Heat-bath dynamics of sequences of 4 letters with forbidden neighbours

Each site of an infinite chain holds one of a, b, c, d. There may be no string bd, cc, da or dd. All allowed configurations have equal weight. At rate 1 each site is redrawn given all the others. Bound the generator's gap Δ in equilibrium.

All bounds are rounded outwards (lower ones down, upper ones up). The percentage width comes from the printed bounds, as does the percentage after “at least”, which is rounded down.

Minus the generator is H = Σhᵢ, with projectors hᵢ = 1 − (conditional average over site i). In each context, with a dot for that site, the odds of a:b:c:d are
1:1:1:0 in a·a b·a b·b
1:1:1:1 in a·b
1:1:0:1 in a·c c·b c·c
1:0:1:0 in a·d b·d
1:1:0:0 in b·c c·a
0:1:1:0 in d·a d·b
Elsewhere its value is forced.
The moves connect all fillings of 2 or more sites, so only constants are invariant.

Path coupling gives Δ ≥ κ if a one-site difference between two copies always heals faster, by κ, than it spreads. The same update rule extends to forbidden configurations, so the copies may pass through those. The difference heals at rate 1, and spreads at the total variation by which it shifts a neighbour's law. When the site beyond is a, b, c, d, that is:
difference | left | right | worst total
a/b | 1/4, 0, 1/3, 0 | 0, 1/4, 1/3, 0 | 2/3
a/c | 1/3, 1/3, 1/3, 1/2 | 1/3, 1/4, 0, 1/2 | 1
a/d | 1/3, 1/3, 1/2, 1/2 | 1/3, 1/2, 2/3, 1/2 | 7/6
b/c | 1/4, 1/3, 0, 1/2 | 1/3, 1/3, 1/3, 1/2 | 1
b/d | 1/2, 1/3, 2/3, 1/2 | 1/3, 1/3, 1/2, 1/2 | 7/6
c/d | 2/3, 1/2, 2/3, 1 | 1/2, 2/3, 2/3, 1 | 2
So κ = 1 − 2 = −1, which fails.

On 2 free sites (in parentheses) between fixed ones, the slowest blocks of H are
a(12 fillings, from aa)b: characteristic polynomial x(2x − 1)(2x − 3)(x − 2)⁵(36x² − 69x + 32)(36x² − 75x + 38), eigenvalues 0, 1/2, (23 − √17)/24, (25 − √17)/24, (23 + √17)/24, …
a(aa,ac,ba,bc,ca,dc)d (and 1 more with this spectrum): [[7,−3,−2,0,−2,0], [−3,7,0,−2,0,−2], [−2,0,7,−3,−2,0], [0,−2,−3,7,0,−2], [−2,0,−2,0,4,0], [0,−2,0,−2,0,4]]/6, characteristic polynomial x(x − 1)²(x − 2)(3x² − 6x + 2), eigenvalues 0, (3 − √3)/3, 1 (×2), (3 + √3)/3, 2
c(aa,ab,ad,ba,bb,db)c: [[7,−2,−2,−3,0,0], [−2,8,−2,0,−2,−2], [−2,−2,4,0,0,0], [−3,0,0,6,−3,0], [0,−2,0,−3,7,−2], [0,−2,0,0,−2,4]]/6, eigenvalues 0, 1/2, 2/3, 4/3, 3/2, …
d(ba,bc,ca)d: [[2,−1,−1], [−1,1,0], [−1,0,1]]/2, eigenvalues 0, 1/2, 3/2

A short certificate, checked exactly, is M = 0.5{h₁,h₂} + 0.5{h₂,h₃} + {h₁,h₃} + ΣᵢΣ_P aᵢ(P) Pᵢ ≥ 0, where h = ΣP, with one projector P for each context:
context | a₁, a₂, a₃ | 1 − Σa
a·a | 0.2, 0.4, 0.15 | 0.25
a·b | 0.24, 0.28, 0.23 | 0.25
a·c | 0.1, 0.4, 0.25 | 0.25
a·d | −0.1, 0.6, 0.25 | 0.25
b·a | 0.22, 0.3, 0.23 | 0.25
b·b | 0.17, 0.35, 0.23 | 0.25
b·c | 0, 0.4, 0.35 | 0.25
b·d | −0.05, 0.6, 0.2 | 0.25
c·a | 0.3, 0.4, 0.05 | 0.25
c·b | 0.24, 0.4, 0.11 | 0.25
c·c | 0.1, 0.6, 0.05 | 0.25
d·a | 0.25, 0.55, −0.05 | 0.25
d·b | 0.2, 0.6, −0.05 | 0.25
The anticommutators have total weight 1 at each distance up to 2, as in H², and farther terms commute and have products ≥ 0. So the translates of M add up to at most H² − 0.25H, and Δ ≥ 0.25.

The transfer matrix on a, b, c, d is [[1,1,1,1], [1,1,1,0], [1,1,0,1], [0,1,1,0]]. From (x + 1)(x³ − 3x² − 1) = 0 its top eigenvalue is 3.104, with left vector (1, 1.198, 0.9060, 0.6141) and right (1, 0.8348, 0.7563, 0.5126). Unrounded, these give P(aa) = 0.107, P(ab) = 0.0897, P(ac) = 0.0812, P(ad) = 0.0551, P(ba) = 0.129, P(bb) = 0.107, P(bc) = 0.0973, P(ca) = 0.0973, P(cb) = 0.0812, P(cd) = 0.0499, P(db) = 0.0551, P(dc) = 0.0499, which add up to 1 before rounding.

Upper bounds. A test function Σₓe^(ikx)uₓ gives Δ ≤ f/S, its Dirichlet form over its variance, per site. Below, [w] is 1 where the string w occurs and 0 elsewhere. For u = [c] − [d] at k = π, f sums probability × rate × |change|² over one direction of each move that contributes: a(c→a)a 0.0346 × 1/3 × 1; a(c→a)b 0.0289 × 1/4 × 1; a(c→a)d 0.0177 × 1/2 × 1; a(c→b)a 0.0346 × 1/3 × 1; a(c→b)b 0.0289 × 1/4 × 1; a(d→a)b 0.0289 × 1/4 × 1; a(d→a)c 0.0262 × 1/3 × 1; a(d→b)b 0.0289 × 1/4 × 1; a(d→b)c 0.0262 × 1/3 × 1; a(d→c)b 0.0289 × 1/4 × 4; b(c→a)a 0.0414 × 1/3 × 1; b(c→a)b 0.0346 × 1/3 × 1; b(c→a)d 0.0212 × 1/2 × 1; b(c→b)a 0.0414 × 1/3 × 1; b(c→b)b 0.0346 × 1/3 × 1; c(d→a) 0.0499 × 1/3 × 1; c(d→b) 0.0499 × 1/3 × 1; d(c→b)a 0.0212 × 1/2 × 1; d(c→b)b 0.0177 × 1/2 × 1. S is the Fourier sum of the covariances at all distances, and both come from unrounded values. The best few distinct bounds from each length of string, with k the best multiple of π/2 or π/3 for each u:
u | mean | covariance at distance 0, 1, … | k | S | f | Δ ≤
[c] | 0.228 | 0.176, −0.0522, 0.0190 | π | 0.3370 | 0.1344 | 0.399
[d] | 0.105 | 0.0939, −0.0110, −0.000119 | π | 0.1175 | 0.07236 | 0.616
[a] − [c] | 0.105 | 0.551, −0.0821, 0.0227 | π | 0.7914 | 0.4586 | 0.580
[c] − [d] | 0.123 | 0.318, −0.115, 0.0346 | π | 0.649 | 0.221 | 0.341
[ad] | 0.0551 | 0.0520, −0.00303, −0.00303 | 2π/3 | 0.0594 | 0.0586 | 0.987
[cd] | 0.0499 | 0.0474, −0.00249, 0.00269 | π | 0.05998 | 0.05275 | 0.880
Optimizing u on 2, 3, 4, 5 sites (8, 25, 78, 242 parameters, 0.2 s) gives Δ ≤ 0.3386, 0.3308, 0.3306, 0.33049 at k = π.

Lower bounds. Let εₘ be the least nonzero level of m consecutive terms with the worst fixed boundary. Terms more than 1 apart commute, so their products are ≥ 0, and ‖h‖ ≤ 1. Squaring the block and adding its translates, as Knabe did, then gives Δ ≥ (mεₘ − 1)/(m − 1). Gosset and Mozgunov's weights j(m + 1 − j) on the terms give (35/32)(ε₅ − 1/7) at m = 5. More flexibly, a semidefinite program makes Σᵢⱼhᵢhⱼ/(m − |i − j|) − γΣhᵢ/m + Y⊗1 − 1⊗Y ≥ 0 on the block, where Y acts on the excited states of m − 1 terms, within each class of strings that they connect. Over all translates Y cancels and only distant products are missing, so H² ≥ γH and Δ ≥ γ.
m | largest matrix | εₘ ≥ | that boundary | Knabe | Gosset–Mozgunov | unknowns in Y | γ | seconds
2 | 12 | 0.4226 | a…d | none | none | 30 | 0.160 | 0.07
3 | 37 | 0.3970 | a…d | 0.0955 | 0.134 | 400 | 0.319 | 0.3
4 | 115 | 0.3588 | d…d | 0.145 | 0.189 | 4223 | 0.32951 | 18
5 | 357 | 0.3615 | d…d | 0.201 | 0.239 | – | not run | 0.4

What mattered at m = 3. Each version of that inequality is limited by a worst block state (uncertified), whose products at distance 0, 1, … add up to about the best γ, in units of its energy. With Y = 0 it has 24.6, 50.8, 24.6% of its energy on successive terms (averaged over degenerate states), whereas Y forces equal shares.
version | % of its energy in the leading contexts | products by distance | γ
Y = 0 | a·b: 12, b·d: 12, d·a: 12, c·c: 10, the rest: 54 | 1.000, −0.907, 0.014 | 0.106
no products beyond distance 1 | a·b: 23, b·a: 16, a·a: 13, b·b: 13, the rest: 35 | 1.000, −0.771 | 0.228
full | a·b: 23, b·a: 15, a·a: 13, b·b: 13, the rest: 36 | 1.000, −0.702, 0.022 | 0.319

So 0.32951 ≤ Δ ≤ 0.33049, a width of 0.30% of the upper bound. The level ε₅ exceeds Δ by at least 9.3%.